An expectation value from energy bounds for a Morse-like well

(a) A particle on the line has H = −d²/dx² + V with V = (1/4)e^(−4x) − e^(−x) (ħ²/2m = 1). E₀ is its lowest energy. Enclose ⟨e^(−x)⟩₀, the average in the eigenstate of energy E₀.
(b) As in (a), with V = (1/4)e^(−4x) − 2e^(−x).

Bounds are rounded outwards (lower ones down, upper ones up). Gaps and percentages come from the rounded numbers as printed.

(a) Put y = e^(−x) > 0, so that y′ = −y and V = y⁴/4 − y.

If H + λO ≥ e, then E₀ + λ⟨O⟩₀ ≥ e. With an upper bound on E₀, each sign of λ bounds ⟨O⟩₀ from one side. Here O = y. Take ψ = (1 + 5y/3)φ with φ = y^(1/6) e^(−5y/3), so that ψ′/φ = 25y²/9 − 5y/18 − 1/6. Averaging over the normalized φ², ⟨yⁿ⁺¹⟩/⟨yⁿ⟩ = (3n + 1)/10, so ⟨y⟩ = 1/10, ⟨y²⟩ = 1/25, ⟨y³⟩ = 7/250, ⟨y⁴⟩ = 7/250, ⟨y⁵⟩ = 91/2500 and ⟨y⁶⟩ = 182/3125. Then
  norm = ⟨25y²/9 + 10y/3 + 1⟩ = 1/9 + 1/3 + 1 = 13/9
  kinetic = ⟨625y⁴/81 − 125y³/81 − 275y²/324 + 5y/54 + 1/36⟩ = 35/162 − 7/162 − 11/324 + 1/108 + 1/36 = 19/108
  potential = ⟨25y⁶/36 + 5y⁵/6 + y⁴/4 − 25y³/9 − 10y²/3 − y⟩ = 91/2250 + 91/3000 + 7/1000 − 7/90 − 2/15 − 1/10 = −7/30
and E₀ ≤ (19/108 − 7/30)/(13/9) = −31/780 < −0.039.

For real W(x), integrating ‖ψ′ + Wψ‖² by parts gives H = A†A + U, with A = d/dx + W and U = V + W′ − W². As A†A ≥ 0, H ≥ inf U, and a number lies under U if the difference can be written with no negative term.

With λ = 1/8, V becomes y⁴/4 − 7y/8. For W = −3y²/10 − 13y/20 + 3/20,
  W′ = 3y²/5 + 13y/20 and W² = 9y⁴/100 + 39y³/100 + 133y²/400 − 39y/200 + 9/400
  U = 4y⁴/25 − 39y³/100 + 107y²/400 − 3y/100 − 9/400
  U + 47/2000 = (4/25)(y² − 39y/32 + 3/40)² + (9/6400)(y − 4/15)² + 71y²/16000 ≥ 0
so H + (1/8)O ≥ −47/2000 > −0.024. Hence ⟨O⟩₀ ≥ (−47/2000 + 31/780)/(1/8) = 1267/9750 > 0.129.

With λ = −1/8, V becomes y⁴/4 − 9y/8. For W = −8y²/25 − 33y/50 + 27/100,
  W′ = 16y²/25 + 33y/50 and W² = 64y⁴/625 + 264y³/625 + 657y²/2500 − 891y/2500 + 729/10000
  U = 369y⁴/2500 − 264y³/625 + 943y²/2500 − 543y/5000 − 729/10000
  U + 169/2000 = (369/2500)(y² − 176y/123 + 1/4)² + (9/9500)(y − 19/12)² + 193y²/779000 ≥ 0
so H − (1/8)O ≥ −169/2000 > −0.085. Hence ⟨O⟩₀ ≤ (−169/2000 + 31/780)/(−1/8) = 3491/9750 < 0.359.

So 0.129 ≤ ⟨e^(−x)⟩₀ ≤ 0.359, a gap of 71% of the observable's standard deviation (0.322). Numerically (uncertified) ⟨e^(−x)⟩₀ ≈ 0.2256. On the same scale the lower bound misses it by 30%, and the upper by 41%.

(b) Put y = e^(−x) > 0, so that y′ = −y and V = y⁴/4 − 2y.

Take ψ = (1 + 9y/5)φ with φ = y^(3/5) e^(−9y/5), so that ψ′/φ = 81y²/25 − 27y/25 − 3/5. Averaging over the normalized φ², ⟨yⁿ⁺¹⟩/⟨yⁿ⟩ = (5n + 6)/18, so ⟨y⟩ = 1/3, ⟨y²⟩ = 11/54, ⟨y³⟩ = 44/243, ⟨y⁴⟩ = 154/729, ⟨y⁵⟩ = 2002/6561 and ⟨y⁶⟩ = 31031/59049. Then
  norm = ⟨81y²/25 + 18y/5 + 1⟩ = 33/50 + 6/5 + 1 = 143/50
  kinetic = ⟨6561y⁴/625 − 4374y³/625 − 1701y²/625 + 162y/125 + 9/25⟩ = 1386/625 − 792/625 − 693/1250 + 54/125 + 9/25 = 297/250
  potential = ⟨81y⁶/100 + 9y⁵/10 + y⁴/4 − 162y³/25 − 36y²/5 − 2y⟩ = 31031/72900 + 1001/3645 + 77/1458 − 88/75 − 22/15 − 2/3 = −37231/14580
and E₀ ≤ (297/250 − 37231/14580)/(143/50) < −0.4774. That decimal is used below.

With λ = 1/3, V becomes y⁴/4 − 5y/3. For W = −17y²/50 − 7y/10 + 53/100,
  W′ = 17y²/25 + 7y/10 and W² = 289y⁴/2500 + 119y³/250 + 81y²/625 − 371y/500 + 2809/10000
  U = 84y⁴/625 − 119y³/250 + 344y²/625 − 337y/1500 − 2809/10000
  U + 5/16 = (y − 1/3)²[(84/625)(y − 23/16)² + 17/120000] + 79y/22500 + 49/67500 ≥ 0
so H + (1/3)O ≥ −5/16 > −0.313. Hence ⟨O⟩₀ ≥ (−5/16 + 0.4774)/(1/3) = 4947/10000 > 0.494.

With λ = −1/3, V becomes y⁴/4 − 7y/3. For W = −7y²/20 − 3y/4 + 41/50,
  W′ = 7y²/10 + 3y/4 and W² = 49y⁴/400 + 21y³/40 − 23y²/2000 − 123y/100 + 1681/2500
  U = 51y⁴/400 − 21y³/40 + 1423y²/2000 − 53y/150 − 1681/2500
  U + 11/15 = (51/400)(y² − 35y/17 + 2/3)² + (9/8500)(y − 85/54)² + 1331/810000 ≥ 0
so H − (1/3)O ≥ −11/15 > −0.734. Hence ⟨O⟩₀ ≤ (−11/15 + 0.4774)/(−1/3) = 3839/5000 < 0.768.

So 0.494 ≤ ⟨e^(−x)⟩₀ ≤ 0.768, a gap of 58% of the observable's standard deviation (0.474). Numerically (uncertified) ⟨e^(−x)⟩₀ ≈ 0.6276. On the same scale the lower bound misses it by 28%, and the upper by 30%.